Replacing the long-range repulsion in a C₁₂H₁₂ non-Kekulé diradical with one hexagon by a short-range lower bound

The molecule is C₁₂H₁₂, with the SMILES [CH2]C(=C)C1=C([CH2])C(=C)C=CC1=C. Its 12 carbons, numbered in that order, have one π orbital each, and the 12 bonds are 1–2–3, 4–5–6, 7–8, 9–10–11–12, 2–4, 4–11, 5–7 and 7–9. The Hamiltonian is H = −t Σ hᵢⱼ + U Σ nᵢ↑nᵢ↓ + Σ Vᵢⱼ(nᵢ − 1)(nⱼ − 1), where hᵢⱼ = Σσ (c†ᵢσ cⱼσ + h.c.) hops along a bond. Here t = 2.4 eV and U = 11.26 eV. The geometry is idealized as flat, with bonds of 1.4 Å, regular rings, radial bonds from the rings and 120° angles in the chains; 1–2–4–5 is trans. The last sum has each pair of atoms once. At r Å apart, Vᵢⱼ is Ohno's form U/√(1 + (Ur/14.4)²) rounded to 0.01 eV, which at the shortest distances gives 7.59 eV at 1.40 Å, 5.25 eV at 2.425 Å and 4.68 eV at 2.80 Å.

E₀ is the lowest energy of this finite Pariser–Parr–Pople model with 12 π electrons. How much of the repulsion can a short-range model keep, while staying below it as an operator?

Bounds are rounded outwards (lower ones down, upper ones up), and the uniform repulsion W is rounded down. Errors come from the printed numbers.

Up to one-body terms the repulsion is ½Σᵢⱼ Vᵢⱼnᵢnⱼ, with Vᵢᵢ = U. Some of its rows are:
atom 1: 11.26, 7.59, 5.25, 5.25, 3.67, 3.28, 2.87, 2.31, 2.77, 3.28, 4.68, 5.25
atom 2: 7.59, 11.26, 7.59, 7.59, 5.25, 4.68, 3.67, 2.87, 3.28, 3.67, 5.25, 4.68
atom 3: 5.25, 7.59, 11.26, 5.25, 4.68, 5.25, 3.28, 2.77, 2.77, 2.87, 3.67, 3.28
atom 4: 5.25, 7.59, 5.25, 11.26, 7.59, 5.25, 5.25, 3.67, 4.68, 5.25, 7.59, 5.25
atom 5: 3.67, 5.25, 4.68, 7.59, 11.26, 7.59, 7.59, 5.25, 5.25, 4.68, 5.25, 3.67
atom 6: 3.28, 4.68, 5.25, 5.25, 7.59, 11.26, 5.25, 4.68, 3.67, 3.28, 3.67, 2.87

Put xᵢ = nᵢ − 1, so that Σxᵢ = 0; all eigenvalues below are on such neutral vectors. If V − W is positive semidefinite on them, dropping ½x·(V − W)x can only lower the energy. This is Onsager's argument, and it leaves the repulsion W and a one-body potential. The simpler model's ground state, tried in the full H, also gives an upper bound. A uniform on-site W can be as large as V's least eigenvalue, 1.592 eV, whose charge pattern is (0.07, −0.28, 0.07, 0.50, −0.46, 0.13, 0.37, −0.11, −0.25, 0.24, −0.39, 0.10). With W = 1.59 eV, the dropped term's mean in H's numerical ground state is spread over V's eigenvectors as follows.

eigenvalue v | ⟨x²⟩ along it | ½(v − 1.59)⟨x²⟩
1.592 | 0.6885 | 0.001
2.174 | 0.5875 | 0.172
2.401 | 0.5906 | 0.239
2.905 | 0.5367 | 0.353
3.975 | 0.4523 | 0.539
5.031 | 0.2591 | 0.446
6.027 | 0.3060 | 0.679
7.050 | 0.1907 | 0.521
8.341 | 0.1533 | 0.517
14.249 | 0.0993 | 0.629
17.478 | 0.0597 | 0.474

A small semidefinite program then chooses, for each of three ranges, a W that is positive semidefinite on neutral vectors and makes that mean nearly least, and V − W ⪰ 0 is checked exactly after rounding. The longest-ranged W is not shown. The table has each entry where some W isn't 0.

atom or pair | V | W on-site | W up to one bond
1 | 11.26 | 4.33 | 4.53
2 | 11.26 | 0.81 | 4.63
3 | 11.26 | 4.78 | 4.62
4 | 11.26 | 1.84 | 3.95
5 | 11.26 | 1.24 | 4.24
6 | 11.26 | 3.10 | 4.74
7 | 11.26 | −0.01 | 3.50
8 | 11.26 | 5.52 | 5.32
9 | 11.26 | 2.99 | 4.30
10 | 11.26 | 2.10 | 4.75
11 | 11.26 | 0.77 | 3.80
12 | 11.26 | 4.23 | 4.23
1–2 | 7.59 | 0 | 1.60
2–3 | 7.59 | 0 | 1.70
2–4 | 7.59 | 0 | 1.29
4–5 | 7.59 | 0 | 1.18
4–11 | 7.59 | 0 | 1.16
5–6 | 7.59 | 0 | 1.51
5–7 | 7.59 | 0 | 1.12
7–8 | 7.59 | 0 | 1.17
7–9 | 7.59 | 0 | 0.90
9–10 | 7.59 | 0 | 1.63
10–11 | 7.59 | 0 | 1.20
11–12 | 7.59 | 0 | 1.11

Each interacting model's energy is certified by Barta's inequality in Lieb's cone of spin-reflection-positive states, in about 11 s. The best determinant found, with Sᶻ = 1, gives −22.756 eV, which is 1.335 eV above the last row's upper bound. Errors are measured from that bound, as shares of this correlation energy.

W | largest eigenvalue of V − W | dropped term's mean in H's state | Σ⟨nᵢ↑nᵢ↓⟩ in the simpler model | E₀ ≥ | E₀ ≤ | lower bound's error
none (Hartree) | 17.48 | 7.689 | degenerate | −33.741 | – | 723%
uniform on-site | 15.89 | 4.570 | 2.46 | −29.581 | −22.858 | 411%
on-site | 14.89 | 3.169 | 2.21 | −27.779 | −23.429 | 276%
up to one bond | 11.03 | 1.613 | 2.13 | −25.874 | −23.877 | 134%
up to two bonds | 7.23 | 0.918 | 2.06 | −25.096 | −23.983 | 75%
all of V | 0.00 | 0.000 | 1.96 | −24.092 | −24.091 | –

Cutting V off in the fluctuations x, while keeping the one-body potential, isn't safe. Taking U alone or U and the bonds' Vᵢⱼ as W leaves least eigenvalues of −9.67 and −11.67 eV in V − W, and gives energies of about −14.030 and −29.905 eV, the first of which is above E₀.